13 repelling beads joined by 20 springs

Classical beads a to m move in three dimensions. Each of the springs ab, ac, bc, bf, bg, cd, de, df, dg, ef, gh, gk, hi, hj, hm, ij, jk, kl, km, lm has the energy r²/2, and each of the 78 pairs of beads adds 1/r³, r being their distance. Springs can cross. Enclose the lowest energy E₀.

Bounds are rounded outwards (lower ones down, upper ones up), the best c down, and energies in other dimensions up. Unless stated otherwise, gaps come from the printed bounds.

For any w > 0, 1/r³ ≥ m(w) − wr²/2 with m = (5/2)(w/3)^(3/5), and equality at w = 3/r⁵. Giving each pair a weight w leaves Σ m(w) plus a quadratic form in the positions, with the matrix Ω = L − L(w), where L is the springs' graph Laplacian and L(w) that of the weights. So Ω ⪰ 0 proves E₀ ≥ Σ m(w).

Equal weights. The degrees are 2, 4, 3, 4, 2, 3, 4, 4, 2, 3, 4, 2, 3, and det(λ − L) = λ(λ³ − 9λ² + 20λ − 5)(λ³ − 9λ² + 24λ − 17)²(λ³ − 13λ² + 52λ − 65). Its lowest nonzero root, 0.2855, must cover the eigenvalue 13w of L(w), so w = 0.02196 (rounded down) and E₀ ≥ 10.20.

Paths. There are 20, 24, 18, 16 pairs at graph distances D = 1, 2, 3, 4. Try w = c/D⁵. By Cauchy–Schwarz a pair's r² is at most D times the sum of r² along a shortest path, so it loads each spring there by c/D⁴, shared equally among such paths. The loads, divided by c, are
bg dg gh gk: 1 + (13/3)/16 + 8/81 + 8/256 = 1.4008
bf cd hm jk: 1 + (10/3)/16 + (3/2)/81 + 2/256 = 1.2347
ab de hi kl: 1 + 2/16 + (5/2)/81 + 4/256 = 1.1715
bc df hj km: 1 + (4/3)/16 + 1/81 + 2/256 = 1.1035
ac ef ij lm: 1 + 1/16 + (1/2)/81 = 1.0687
Loads up to 1 keep Ω ⪰ 0, so c ≈ 0.7139. The unrounded c gives m ≈ 1.0564, 0.1321, 0.0391, 0.0165 and E₀ ≥ 25.26. Testing Ω directly allows c = 0.7769, for 26.58.

Free weights. E is convex in the Gram matrix of the beads, so its minimum in 12 dimensions is easy to find, and its unrounded distances give the best w, here rounded down.
pairs | D | r | w | m | r in 3D
ab de hi kl | 1 | 1.300 | 0.808 | 1.13793 | 1.30
ac ef ij lm | 1 | 1.271 | 0.904 | 1.21722 | 1.27
bc df hj km | 1 | 1.283 | 0.864 | 1.18461 | 1.28
bf cd hm jk | 1 | 1.364 | 0.635 | 0.98476 | 1.36
bg dg gh gk | 1 | 1.426 | 0.509 | 0.86238 | 1.43
ad be hl ik | 2 | 2.405 | 0.0372 | 0.17947 | 2.40
af ce im jl | 2 | 2.319 | 0.0447 | 0.20038 | 2.31
ag eg gi gl | 2 | 2.514 | 0.0298 | 0.15711 | 2.52
bd hk | 2 | 1.539 | 0.347 | 0.68528 | 1.53
bh bk dh dk | 2 | 2.635 | 0.0235 | 0.13624 | 2.64
cf jm | 2 | 1.843 | 0.141 | 0.39921 | 1.84
cg fg gj gm | 2 | 1.986 | 0.0972 | 0.31935 | 1.99
ae il | 3 | 3.238 | 0.00843 | 0.07365 | 3.23
ah ak bi bl di dl eh ek | 3 | 3.602 | 0.00495 | 0.05351 | 3.42–3.80
bj bm ch ck dj dm fh fk | 3 | 3.193 | 0.00903 | 0.07675 | 2.98–3.42
ai al ei el | 4 | 4.477 | 0.00166 | 0.02778 | 4.50
aj am ci cl ej em fi fl | 4 | 4.127 | 0.0025 | 0.03552 | 3.86–4.42
cj cm fj fm | 4 | 3.751 | 0.00403 | 0.04730 | 3.77
Ω has the diagonal 0.15, 0.725, 0.283, 0.725, 0.15, 0.283, 1.456, 0.725, 0.15, 0.283, 0.725, 0.15, 0.283, and exact elimination finds only the positive pivots 0.150, 0.479, 0.08, 0.190, 0.004, 0.003, 0.234, 0.201, 0.08, 0.007, 0.003, 0.004. So E₀ ≥ 29.460. Weights of 14 digits (0.02 s) give 29.476, and with the best of 150 descents in 3D,
29.476 ≤ E₀ ≤ 29.493.

Relative to the upper bound, the gap is 65% with equal weights, 14% with paths, 9.9% with the best c and 0.058% with free weights. The relaxed optimum spans 5 dimensions (numerically), with Σx² = 32.9, 6.73, 6.73, 1.39, 1.39 along its principal axes. The trial has Σx² = 33.3, 8.08, 8.08. Of the gap, from unrounded values, 0.2% is the quadratic form Ω, and the tangents lose 99.8%, led by the rows of bj (52.5%), aj (23.4%) and ah (22.4%). The best energies found in 1D (57.081) and in 2D (31.379) obey the same bound.